A lower bound from overlapping impurity models for a C₂₄H₁₆ hydrocarbon with three hexagons and two heptagons in the Hubbard model

The molecule is C₂₄H₁₆, with the SMILES C1=CC=C2C=CC3=CC4=CC=C5C=CC=CC=C5C4=CC3=C2C=C1. Its 24 carbons, numbered in that order, have one π orbital each, and the 28 bonds are 1–2–…–24, 1–24, 4–22, 7–21, 9–19 and 12–18. The Hamiltonian is H = −Σ tᵢⱼhᵢⱼ + U Σ nᵢ↑nᵢ↓, where hᵢⱼ = Σσ (c†ᵢσ cⱼσ + h.c.) hops along a bond. The hopping tᵢⱼ is 0.9 on 4–22, 7–21, 9–19 and 12–18, and 1 on the other bonds, with U = 2.

We bound E₀, the lowest energy of this finite lattice model with 24 π electrons, by writing H as small impurity models plus free electrons.

Bounds are rounded outwards (lower ones down, upper ones up). Gaps and their percentages come from the printed numbers.

The Hückel levels are −2.453, −2.236, −1.920, −1.673, −1.577, −1.426, −1.400, −1.123, −1.099, −0.777, −0.585, 0.218, 0.268, 0.402, 0.539, 0.880, 1.074, 1.387, 1.436, 1.753, 1.832, 1.856, 2.184 and 2.440, so 24 free electrons close a shell below a gap of 0.050. The best determinant found, which breaks spin symmetry with |n↑ − n↓| up to 0.33, gives −20.252 and a matrix-product state of bond dimension 320 gives E₀ ≤ −21.681. The difference, 1.429, serves as the correlation energy.

Let P be the spin-summed density matrix of free electrons at a temperature τ. For τ = 0.5, the best of seven tried for single atoms, the chemical potential is 0.01 and the occupations, each rounded from its full value, are 1.99, 1.98, 1.96, 1.93, 1.92, 1.89 (×2), 1.81, 1.80, 1.66, 1.53, 0.80, 0.75, 0.63, 0.52, 0.30, 0.21, 0.12, 0.11, 0.06, 0.05 (×2), 0.03 and 0.02. In P, atom i is tied to just one other orbital, its bath fᵢ ∝ Σ Pᵢⱼcⱼ over j ≠ i. Since 2n↑n↓ = (n − 1)² + (n − 1), we take from H, for each atom, the two-orbital piece (nᵢ − 1)² − vΣσ(c†ᵢσfᵢσ + h.c.) + a(nᵢ − 1) + b(Σσ f†ᵢσfᵢσ − 1), with fᵢ normalized. What remains has no interaction, and the lowest energies of all the parts add up to a lower bound, although the fᵢ overlap. A piece's lowest energy is taken over all electron numbers. Below, fᵢ is row i of 100P, rounded and without its smallest entries, for the first of the equivalent atoms; v, a and b are tuned; and the slack is the piece's mean in the symmetry-averaged trial state less its bound.

atoms | fᵢ ∝ | v | a | b | energy ≥ | slack
1, 15 | 56c₂ + 56c₂₄ − 9c₂₂ − 8c₄ | 0.44 | −0.29 | −0.29 | −0.5122 | 0.109
2, 14 | 57c₃ + 56c₁ − 10c₂₃ − 9c₅ − 7c₂₂ + 3c₇ | 0.44 | −0.22 | −0.23 | −0.5122 | 0.086
3, 13 | 57c₂ + 51c₄ − 10c₂₄ − 8c₆ − 6c₂₃ − 4c₂₁ | 0.4 | −0.28 | −0.27 | −0.4435 | 0.105
4, 12 | 52c₅ + 51c₃ + 42c₂₂ − 11c₇ − 8c₁ − 7c₂₄ − 5c₂₀ + 3c₉ | 0.49 | −0.26 | −0.3 | −0.6005 | 0.103
5, 11 | 59c₆ + 52c₄ − 12c₂₁ − 9c₂ − 8c₈ − 5c₂₃ + 4c₁₉ | 0.41 | −0.2 | −0.19 | −0.4605 | 0.075
6, 10 | 59c₅ + 51c₇ − 12c₂₂ − 8c₃ − 7c₉ − 4c₂₀ + 3c₂₄ | 0.4 | −0.26 | −0.25 | −0.4435 | 0.093
7, 9 | 53c₈ + 51c₆ + 42c₂₁ − 12c₁₉ − 11c₄ − 7c₁₀ − 4c₂₃ + 3c₂ + 3c₁₂ | 0.54 | −0.2 | −0.21 | −0.6902 | 0.072
8 | 53c₇ + 53c₉ − 14c₂₀ − 8c₅ − 8c₁₁ − 3c₁₈ − 3c₂₂ | 0.36 | −0.29 | −0.26 | −0.3791 | 0.100
16, 24 | 57c₁₇ + 56c₁₅ − 10c₁₃ − 8c₁₉ − 7c₁₂ + 3c₁₀ | 0.43 | −0.24 | −0.25 | −0.4949 | 0.089
17, 23 | 57c₁₆ + 52c₁₈ − 10c₁₄ − 8c₂₀ − 6c₁₃ − 5c₁₁ − 4c₉ | 0.43 | −0.26 | −0.26 | −0.4948 | 0.107
18, 22 | 52c₁₇ + 47c₁₉ + 42c₁₂ − 12c₁₀ − 9c₁₅ − 7c₁₄ − 6c₂₁ − 3c₈ | 0.46 | −0.29 | −0.31 | −0.5472 | 0.109
19, 21 | 53c₂₀ + 47c₁₈ + 42c₉ − 12c₇ − 12c₁₁ − 8c₁₆ − 6c₂₂ + 4c₅ − 4c₁₃ | 0.48 | −0.24 | −0.22 | −0.5825 | 0.078
20 | 53c₁₉ + 53c₂₁ − 14c₈ − 8c₁₇ − 8c₂₃ − 5c₄ − 5c₁₂ − 4c₆ − 4c₁₀ | 0.4 | −0.23 | −0.18 | −0.4439 | 0.095

The 24 pieces add up to at least −12.387. H's one-body matrix less theirs has eigenvalues e = −0.8258, −0.5698, −0.2763, −0.0688, −0.0516, 0.1443, 0.1697, 0.2556, 0.2830, 0.2858, 0.2871, 0.2876, 0.2877, 0.3658, 0.3784, 0.5719, 0.6731, 0.9500, 0.9964, 1.3075, 1.4275, 1.4466, 1.7301 and 1.9441, and the remainder is Σ e(n − 1) over those orbitals. With 24 electrons Σ e(n − 1) is at least −12.159, so E₀ ≥ −12.159 − 12.387 = −24.546. The 24 pieces' slacks add up to 2.247, which is 78% of the 2.865 between this and the upper bound.

With P unrounded, τ sets how far the baths reach. A piece can also be a bond with its baths (orthogonalized to it and each other), any one-body terms and tuned shares of U. Each bound is found and verified in about 0.3 s for atoms and 1.6 s for bonds, and gaps are shares of the correlation energy.

τ | neighbours' share of Σ Pᵢⱼ², i ≠ j | E₀ ≥ from 24 atoms | gap | E₀ ≥ from 28 bonds | gap
0.1 | 88% | −24.867 | 223% | −23.694 | 141%
0.2 | 90% | −24.719 | 213% | −23.473 | 125%
0.3 | 92% | −24.604 | 205% | −23.310 | 114%
0.5 | 96% | −24.477 | 196% | −23.120 | 101%
0.7 | 98% | −24.551 | 201% | −23.120 | 101%
1 | 99% | −24.815 | 219% | −23.227 | 108%
2 | 99.9% | −25.255 | 250% | −23.414 | 121%

Without baths, the bounds and gaps are −32.036 (725%) for atoms, −29.450 (544%) for bonds, −26.245 (319%) for triples and −24.176 (175%) for connected sets of four. At best, −23.120 ≤ E₀ ≤ −21.681. At other U, the best of those temperatures give:

U | best determinant | E₀ ≤ | τ | E₀ ≥ from atoms | gap | τ | E₀ ≥ from bonds | gap
1 | −26.098 | −26.469 | 0.2 | −27.745 | 344% | 0.3 | −27.182 | 192%
4 | −11.890 | −14.775 | 1 | −19.127 | 151% | 1 | −16.643 | 65%
8 | −6.211 | −8.372 | 2 | −12.338 | 184% | 2 | −9.815 | 67%